Certifying the spin gap of a C₁₂H₁₀ hydrocarbon with one square and one hexagon in the Pariser–Parr–Pople model

The molecule is C₁₂H₁₀, with the SMILES C=CC1=C(C=C)c2ccccc21. Its 12 carbons, numbered in that order, have one π orbital each, and the 13 bonds are 1–2–3–4–5–6, 7–8–9–10–11–12, 3–12, 4–7 and 7–12. The Hamiltonian is H = −t Σ hᵢⱼ + U Σ nᵢ↑nᵢ↓ + Σ Vᵢⱼ(nᵢ − 1)(nⱼ − 1), where hᵢⱼ = Σσ (c†ᵢσ cⱼσ + h.c.) hops along a bond. Here t = 2.4 eV and U = 11.13 eV. The geometry is idealized as flat, with bonds of 1.4 Å, regular rings, radial bonds from the rings and 120° angles in the chains; 1–2–3–4 and 3–4–5–6 are trans. The last sum has each pair of atoms once. At r Å apart, Vᵢⱼ is the Mataga–Nishimoto form U/(1 + Ur/14.4) rounded to 0.01 eV, which at the shortest distances gives 5.35 eV at 1.40 Å, 4.40 eV at 1.98 Å and 3.87 eV at 2.425 Å.

For 12 π electrons in this finite lattice model, E(S) is the lowest energy with total spin S. Which spin lies lowest, and by how much?

Bounds are rounded outwards (lower ones down, upper ones up). Gaps and ratios come from the rounded numbers.

The Hückel levels are ±6.020, ±4.031, ±3.270, ±2.400 (twice) and ±0.418 eV, so 12 free electrons close a shell below a gap of 0.836 eV. Atom by atom, the frontier orbitals are (0.42, 0.07, −0.40, −0.40, 0.07, 0.42, 0.26, 0.19, −0.23, −0.23, 0.19, 0.26) at −0.418 eV and (0.42, −0.07, −0.40, 0.40, 0.07, −0.42, 0.26, −0.19, −0.23, 0.23, 0.19, −0.26) at 0.418 eV. Atoms 1, 3, 5, 7, 9 and 11 form one sublattice, against six in the other, so Ovchinnikov's rule suggests S = 0. The table has the first four of the seven possible spins.

S | multiplets | free electrons | E(S) ≤ (Lanczos vector)
0 | 226,512 | −37.08 | −22.643
1 | 382,239 | −36.24 | −22.065
2 | 196,625 | −31.44 | −19.200
3 | 44,044 | −26.64 | −15.821

The trial states suggest Δ = E(1) − E(0) ≈ 0.578 eV, but a positive lower bound on Δ needs a lower bound on E(1) above −22.643 eV. We minimize ⟨H⟩ over moments for which ⟨A†B⟩ is a positive semidefinite matrix, and verify the dual solution in interval arithmetic. The sector enters as ⟨A†Z⟩ = 0 for Z = Σnᵢ − 12 and the total Sᶻ − S and S⁺, which annihilate a multiplet's top state. Moments are averaged over particle–hole conjugation and the symmetry (1↔6, 2↔5, 3↔4, 7↔12, 8↔11, 9↔10). Rung 0 draws A and B from 1, cᵢσ, nᵢ, nᵢ↑nᵢ↓, cᵢ↑cᵢ↓ and the spins Sᵢ, and each later rung adds a family, all together with adjoints, spin-rotated images and i ↔ j.

rung | added | moments | seconds | E(0) ≥ | E(1) ≥ | Δ ≥ | Δ ≤
0 | – | 171 and 294 | 0.3 | −37.079 | −36.243 | −13.600 | 15.014
1 | nᵢ↓cᵢ↑ on the 12 atoms | 222 and 396 | 0.3 | −26.740 | −25.879 | −3.236 | 4.675
2 | c†ᵢσ cⱼσ′ and cᵢσ cⱼσ′ on the 13 bonds | 512 and 1054 | 2.3 | −24.999 | −23.969 | −1.326 | 2.934
3 | Sᶻᵢcⱼ↑ + S⁻ᵢcⱼ↓ on the 13 bonds | 707 and 1439 | 3.8 | −23.921 | −23.274 | −0.631 | 1.856
4 | nᵢcⱼ↑ on the 13 bonds | 1022 and 2072 | 11 | −23.680 | −22.984 | −0.341 | 1.615
5 | c†ⱼ↓cᵢ↑cᵢ↓ on the 13 bonds | 1457 and 2944 | 28 | −23.512 | −22.851 | −0.208 | 1.447

No rung proves Δ > 0: the last leaves 0.786 eV between the bounds on E(1), which is 1.4 times the expected gap. The differences of each rung's two lower bounds, 0.861, 1.030, 0.647, 0.696 and 0.661 eV from rung 1 on, are only estimates. At rung 4, a rotation-invariant mixture with only ⟨S²⟩ ≥ 2 has 1022 moments and gives E(1) ≥ −23.680 eV, a loss of 0.696 eV. Keeping Sᶻ = 1 but dropping the condition on S⁺ gives −22.986 eV, a loss of 0.002 eV.

Some uncertified moments at rung 5, beside the symmetry-averaged trial states', are:

moment | S = 0, optimum | S = 0, trial | S = 1, optimum | S = 1, trial
⟨Sᶻ₁⟩ | 0.000 | 0.000 | 0.223 | 0.246
⟨Sᶻ₂⟩ | 0.000 | 0.000 | −0.042 | −0.071
⟨Sᶻ₃⟩ | 0.000 | 0.000 | 0.169 | 0.211
⟨Sᶻ₇⟩ | 0.000 | 0.000 | 0.061 | 0.051
⟨Sᶻ₈⟩ | 0.000 | 0.000 | 0.039 | 0.025
⟨Sᶻ₉⟩ | 0.000 | 0.000 | 0.050 | 0.038
⟨h₁₂⟩ | 1.431 | 1.490 | 1.296 | 1.318
⟨h₂₃⟩ | 0.942 | 0.874 | 1.061 | 1.065
⟨h₃₄⟩ | 1.004 | 1.111 | 0.674 | 0.560
⟨h₃,₁₂⟩ | 0.698 | 0.537 | 0.810 | 0.776
⟨h₇₈⟩ | 1.197 | 1.250 | 1.104 | 1.105
⟨h₇,₁₂⟩ | 0.898 | 0.959 | 0.874 | 0.920
⟨h₈₉⟩ | 1.147 | 1.115 | 1.207 | 1.247
⟨h₉,₁₀⟩ | 1.222 | 1.261 | 1.129 | 1.133
electrons per orbital at −2.400 | 1.859 | 1.859 | 1.819 | 1.848
electrons per orbital at −0.418 | 1.408 | 1.532 | 1.070 | 1.034
electrons per orbital at 0.418 | 0.592 | 0.468 | 0.930 | 0.965
electrons per orbital at 2.400 | 0.141 | 0.141 | 0.181 | 0.152

For the plain Hubbard model on the same graph, in units of t, the first rungs give these lower bounds on Δ.

model | E(0) ≤ | E(1) ≤ | difference | rung 1 | rung 2 | rung 3 | rung 4
Hubbard, U = 1t | −12.693 | −12.440 | 0.253 | 0.097 | 0.100 | 0.179 | 0.195
Hubbard, U = 2t | −10.422 | −10.204 | 0.218 | −0.265 | −0.236 | 0.006 | 0.037
Hubbard, U = 4t | −7.215 | −6.989 | 0.226 | −0.800 | −0.721 | −0.210 | −0.174